Cutting a 16-site piece of the square lattice into fragments: lower bounds in the Hubbard model

The sites, with one orbital each, lie on a square grid:

 1   2
 3   4   5   6
     7   8   9  10  11
            12  13  14
                15  16

The 21 nearest-neighbour bonds are 1–2, 3–4–5–6, 7–8–9–10–11, 12–13–14, 15–16, 1–3, 2–4, 4–7, 5–8, 6–9, 9–12, 10–13, 11–14, 13–15 and 14–16. The Hamiltonian is H = −t Σ hᵢⱼ + U Σ nᵢ↑nᵢ↓, where hᵢⱼ = Σσ (c†ᵢσ cⱼσ + h.c.) hops along a bond. Here t = 1 and U = 4, so energies are in units of t.

We bound E₀, the lowest energy of this finite lattice model with 14 electrons, using interacting pieces of at most six sites.

Bounds are rounded outwards (lower ones down, upper ones up, after a tiny safety margin that can shift even round values), unless marked “about”. Gaps and percentages come from the printed numbers.

From above, the best determinant found, which breaks spin symmetry with |n↑ − n↓| up to 0.82, gives −10.585 and a matrix-product state of bond dimension 200 gives E₀ ≤ −12.473, with a hopping energy of −17.3. For a lower bound, put xᵢ = nᵢ − 1 and qᵢ = xᵢ²/2. Since Σxᵢ = −2, the on-site terms equal 4Σqᵢ − 4, and any multiple μ(Σxᵢ + 2) can be subtracted. If H is cut into pieces, E₀ is at least the sum of their lowest eigenvalues, each taken over all electron numbers N and spins S (Anderson's bound).

Start with the bonds. Each term is shared equally among those of the 21 pieces that contain it. Here μ = −3, which leaves a constant of 2. Like pieces share a row.

piece | how many | N, S | energy ≥
−h₁₂ + 2(q₁ + q₂) + (3/2)(x₁ + x₂) | 3 | 1, 1/2 | −1.501
−h₂₄ + 2q₂ + q₄ + (3/2)x₂ + (3/4)x₄ | 7 | 2, 0 | −1.450
−h₄₅ + q₄ + (4/3)q₅ + (3/4)x₄ + x₅ | 5 | 2, 0 | −1.509
−h₅₆ + (4/3)q₅ + 2q₆ + x₅ + (3/2)x₆ | 5 | 1, 1/2 | −1.421
−h₅₈ + (4/3)(q₅ + q₈) + x₅ + x₈ | 1 | 2, 0 | −1.442

So E₀ ≥ 2 − 3×1.501 − 7×1.450 − 5×1.509 − 5×1.421 − 1.442 = −28.745. The pieces' ground states disagree: ⟨q₆⟩ is 0.179 in {6, 9} but 0.271 in {5, 6} (the symmetry-averaged trial state has 0.115). Moving a little of a term to the piece where it contributes the higher energy raises the sum.

The next table tunes the shares, then adds a free-electron piece that spans the whole graph (its minimum is −Σ|one-electron levels|), and then lets overlapping pieces trade terms Sᵢ·Sⱼ, xᵢxⱼ and longer hops that cancel in the sum. Each entry has its own tuned μ.

pieces | how many | sites in each | equal | tuned | free piece | trades | gap/hopping energy | seconds
bonds | 21 | 2 | −28.45 | −28.03 | −18.47 | −18.47 | 35% | 1.7
stars (a site and its neighbours) | 16 | 3–5 | −18.34 | −16.35 | −16.15 | −15.72 | 19% | 4.5
connected triples | 39 | 3 | −21.42 | −20.44 | −17.33 | −16.88 | 25% | 8.3
squares | 6 | 4 | −15.37 | −15.12 | −14.96 | −14.92 | 14% | 0.9
connected sets of four | 66 | 4 | −20.15 | −14.89 | −14.85 | −14.55 | 12% | 89
fused squares (joined in pairs where they share a bond) | 4 | 4–6 | −14.26 | −13.91 | −13.90 | −13.80 | 7.7% | 7.8

For the fused squares, the three steps remove 20%, 1% and 6% of the equal shares' gap. Without the free piece, the tuned bonds do worse than simply dropping U, which gives about −20.74.

Here is a whole certificate on the fused squares, with the shares from the column “tuned” rounded. Here μ = −1.1, which leaves a constant of −1.8. A piece's slack is its mean in the trial state less its bound.

piece | copies | N, S | energy ≥ | slack
−(h₁₂ + h₁₃ + h₂₄ + h₃₄) + 4(q₁ + q₂ + q₃) + q₄ + 1.1(x₁ + x₂ + x₃) + 0.6x₄ | 1 | 3, 1/2 | −2.400 | 0.228
−(h₄₅ + h₄₇ + h₅₆ + h₅₈ + h₆₉ + h₇₈ + h₈₉) + 3q₄ + 4(q₅ + q₆ + q₇ + q₈) + 2.2q₉ + 0.5x₄ + 1.1(x₅ + x₆ + x₇ + x₈) + 0.7x₉ | 1 | 6, 0 | −3.942 | 0.596
−(h₉,₁₀ + h₉,₁₂ + h₁₂,₁₃) − 0.7h₁₀,₁₁ − 0.8h₁₀,₁₃ − 0.3h₁₁,₁₄ − 0.2h₁₃,₁₄ + 1.8q₉ + 3.5q₁₀ + 2q₁₁ + 4q₁₂ + 1.9q₁₃ + 0.6q₁₄ + 0.4x₉ + x₁₀ + 0.6x₁₁ + 1.1x₁₂ + 0.5x₁₃ + 0.1x₁₄ | 1 | 6, 0 | −3.033 | 0.451
−0.3h₁₀,₁₁ − 0.2h₁₀,₁₃ − 0.7h₁₁,₁₄ − 0.8h₁₃,₁₄ − (h₁₃,₁₅ + h₁₄,₁₆ + h₁₅,₁₆) + 0.5q₁₀ + 2q₁₁ + 2.1q₁₃ + 3.4q₁₄ + 4(q₁₅ + q₁₆) + 0.1x₁₀ + 0.5x₁₁ + 0.6x₁₃ + x₁₄ + 1.1(x₁₅ + x₁₆) | 1 | 6, 0 | −2.801 | 0.228

So E₀ ≥ −1.8 − 2.400 − 3.942 − 3.033 − 2.801 = −13.976. The slacks add up to 1.503, which is this certificate's gap, and 40% of that lies in the piece on {4, 5, 6, 7, 8, 9}. The best entry in the table of all the cuts gives −13.80 ≤ E₀ ≤ −12.473.